Ten neutrons in the 0j15/2 shell with J = 0 and J = 2 pairing: bounds on the lowest I = 2 level

Ten neutrons occupy one j = 15/2 orbit, a finite basis of 16 states. In MeV,
H = −n₀ − 0.5 n₂,
where n_J counts the pairs of angular momentum J = 0, 2, …, 14. Bound E, the lowest of the eleven levels with total spin I = 2.

Bounds are rounded outwards (lower ones down, upper ones up), and the certificate's collected terms down. Gaps and percentages come from the printed numbers.

⟨H⟩ depends only on the mean n_J ≥ 0, so minimizing it under any conditions that every state obeys bounds E from below. There are 10·9/2 = 45 pairs, so E ≥ 45·(−1) = −45. Written as a sum over pairs, I² fixes X = 6 n₂ + 20 n₄ + 42 n₆ + 72 n₈ + 110 n₁₀ + 156 n₁₂ + 210 n₁₄ at I(I + 1) + 10·8·j(j + 1) = 6 + 5100 = 5106. These sum rules give −20.69, at n₀ = 724/35 and n₁₄ = 851/35.

The square of the rank-k multipole operator (k = 2, …, 15) can't be negative. Recoupled into pairs, it is G_k = 10 + 2 Σ R_k(J) n_J ≥ 0, with R_k(J) = −16{15/2 15/2 J; 15/2 15/2 k} (a 6j symbol). The six holes form pairs too. In a channel of w = 2J + 1 states, reordering the operators counts h_J = n_J + w(1 − 2·10/16) ≥ 0 of them, so n₀ ≥ 1/4, n₂ ≥ 5/4, n₄ ≥ 9/4, n₆ ≥ 13/4, n₈ ≥ 17/4, n₁₀ ≥ 21/4, n₁₂ ≥ 25/4 and n₁₄ ≥ 29/4. With v particles unpaired (the seniority), the quasi-spin Casimir gives n₀ = (10 − v)(8 − v)/32. The levels divide into 1 with v = 2, 3 with v = 4 and 7 with v = 6, so n₀ ≤ 3/2.

Of these 23 inequalities the minimum violates 14. Each step imposes the violated one that raises the bound most. Only the closest runners-up are named, and bounds come from the unrounded minima.
1. G₁₅ ≈ 10 − 2 n₀ − 1.3725 n₂ − 0.5635 n₄ − 0.1342 n₆ − 0.0175 n₈ − 0.0011 n₁₀ − 3×10⁻⁵ n₁₂ − 2×10⁻⁷ n₁₄ is −31.4 there. Imposing G₁₅ ≥ 0 gives E ≥ −4.99, at n₀ ≈ 4.99, n₁₀ ≈ 24.70 and n₁₂ ≈ 15.31. In its place, G₃ (which was −45) would give −8.43, n₀ ≤ 3/2 would give −11.38 and G₇ (which was −40) would give −11.46.
2. Imposing n₀ ≤ 3/2 gives E ≥ −4.05, at n₀ = 3/2, n₂ ≈ 5.08, n₁₀ ≈ 19.95 and n₁₂ ≈ 18.47. In its place, n₄ ≥ 9/4 would give −4.36, G₁₁ (which was −17) would give −4.53 and n₂ ≥ 5/4 would give −4.76.
3. Imposing n₄ ≥ 9/4 gives E ≥ −3.59, at n₀ = 3/2, n₂ ≈ 4.16, n₄ = 9/4, n₁₀ ≈ 16.30 and n₁₂ ≈ 20.79. In its place, n₆ ≥ 13/4 would give −3.89.
4. Imposing n₆ ≥ 13/4 gives E ≥ −3.43, at n₀ = 3/2, n₂ ≈ 3.85, n₄ = 9/4, n₆ = 13/4, n₁₀ ≈ 9.26 and n₁₂ ≈ 24.89. In its place, G₁₀ (which was −6.8) would give −3.56.
5. Imposing n₈ ≥ 17/4 gives E ≥ −3.41, at n₀ = 3/2, n₂ ≈ 3.80, n₄ = 9/4, n₆ = 13/4, n₈ = 17/4, n₁₀ ≈ 1.65 and n₁₂ ≈ 28.29. In its place, G₁₀ (which was −5.0) would give −3.41.
6. G₃ = 10 − (881790 n₀ + 642694 n₂ + 194470 n₄ − 236642 n₆ − 400722 n₈ − 164970 n₁₀ + 294294 n₁₂ + 248430 n₁₄)/440895 is −12.2 there. Imposing G₃ ≥ 0 gives E ≥ −3.40, at n₀ = 3/2, n₂ ≈ 3.79, n₄ = 9/4, n₆ = 13/4, n₈ = 17/4, n₁₀ ≈ 12.44, n₁₂ ≈ 8.35 and n₁₄ ≈ 9.16. In its place, n₁₄ ≥ 29/4 would give −3.40.
7. G₅ = 10 − (25194 n₀ + 9386 n₂ − 8758 n₄ − 7462 n₆ + 6738 n₈ + 4914 n₁₀ − 9438 n₁₂ + 11154 n₁₄)/12597 is −1.32 there. Imposing G₅ ≥ 0 gives E ≥ −3.35, at n₀ = 3/2, n₂ ≈ 3.68, n₄ = 9/4, n₆ = 13/4, n₈ ≈ 12.31, n₁₂ ≈ 11.21 and n₁₄ ≈ 10.80.
8. Imposing n₁₀ ≥ 21/4 gives E ≥ −3.33, at n₀ = 3/2, n₂ ≈ 3.65, n₄ = 9/4, n₆ = 13/4, n₈ ≈ 8.88, n₁₀ = 21/4, n₁₂ ≈ 10.36 and n₁₄ ≈ 9.86. In its place, G₈ (which was −5.2) would give −3.33.
Now all 23 hold, and G₁₅ and n₈ ≥ 17/4 are no longer tight. For a certificate, subtract the conditions with rounded multipliers, collect terms, and give all 45 pairs the lowest coefficient:
H ≥ H − 0.3175 (3/2 − n₀) − 0.2168 h₄ − 0.03313 h₆ − 0.1542 G₃ − 0.07004 G₅ − 0.003034 h₁₀ − 0.001823 (X − 5106)
≥ 7.2009 − 0.2341 n₀ − 0.2340 n₂ − 0.2340 n₄ − 0.2340 n₆ − 0.2340 n₈ − 0.2340 n₁₀ − 0.2340 n₁₂ − 0.2340 n₁₄
≥ 7.2009 − 45·0.2341 ≥ −3.34. The unrounded certificate, which isn't printed, proves the stronger −3.33.
Leaving out one group at a time, the linear program falls to −5.44 without the odd-rank G_k, to −3.85 without the hole pairs and to −3.64 without seniority, and can spare the even-rank G_k.

Trial states in this sector bound E from above. The one of seniority 2, with n_J ≈ 1.50, 2.59, 3.64, 4.91, 5.98, 7.03, 8.45, 10.90, gives E ≤ −2.79. One of greatest G₂, with n_J ≈ 1.06, 2.28, 4.82, 5.23, 6.19, 5.88, 7.75, 11.79, gives E ≤ −2.20. The best I = 2 vector in 330 determinants (30 ms), with n_J ≈ 1.47, 2.73, 3.37, 4.71, 6.07, 7.34, 8.82, 10.49, gives E ≤ −2.82. The best vector's excess of 0.52 MeV over −3.34 comes from the certificate's terms (multiplier times value in the unrounded state), led by 0.2168·1.12 for h₄ (47%), 0.07004·1.37 for G₅ (18%), 0.1542·0.602 for G₃ (18%), 0.03313·1.46 for h₆ (9%) and 0.3175·0.0338 for (3/2 − n₀) (2%). The other 6% is rounding and smaller terms.

For O of the form a†a†a† (T1) or a†a†a (T2), the three-body terms of O†O + OO† ≥ 0 cancel, which leaves 40 matrix conditions on the n_J, of size ≤ 8. Step 8 violates 24, above all T2 at rank 21/2. That one implies −8 n₀ − 78 n₂ + 19 n₄ + 55 n₆ − 7 n₈ + 65 n₁₀ − 35 n₁₂ − 5 n₁₄ ≥ 0, where step 8 has −208, and this cut alone gives −3.32. With all 40, a minimum (uncertified) has n_J ≈ 1.50, 3.13, 2.25, 3.77, 6.28, 8.97, 10.46, 8.63.
conditions | E ≥ | gap | time
sum rules | −20.69 | 1183% | <1 ms
linear program | −3.33 | 34% | 2 ms
+ T1 | −3.33 | 34% | 30 ms
+ T2 | −3.07 | 17% | 70 ms
Gaps to the upper bound are shares of the 1.51 MeV of binding below −1.31, the mean energy of all states. So −3.07 ≤ E ≤ −2.82 MeV, with the lower bound from the T2 row, whose own certificate isn't printed.

Nearby spins have these numbers of levels, two lower bounds and upper bound.
I | levels | linear program | + T1, T2 | E ≤
0 | 6 | −3.65 | −3.46 | −3.44
1 | 2 | −2.92 | −2.39 | −1.27
2 | 11 | −3.33 | −3.07 | −2.82
3 | 9 | −3.08 | −2.66 | −2.10
4 | 17 | −3.31 | −3.05 | −2.58
5 | 13 | −3.05 | −2.64 | −2.03
6 | 22 | −3.27 | −3.02 | −2.48
7 | 17 | −3.00 | −2.60 | −2.01
The ground state lies at or below −3.44. Run on all 30 possible spins, listed or not, the linear program proves that it has I = 0, the least bound among the rest being −3.33 at I = 2.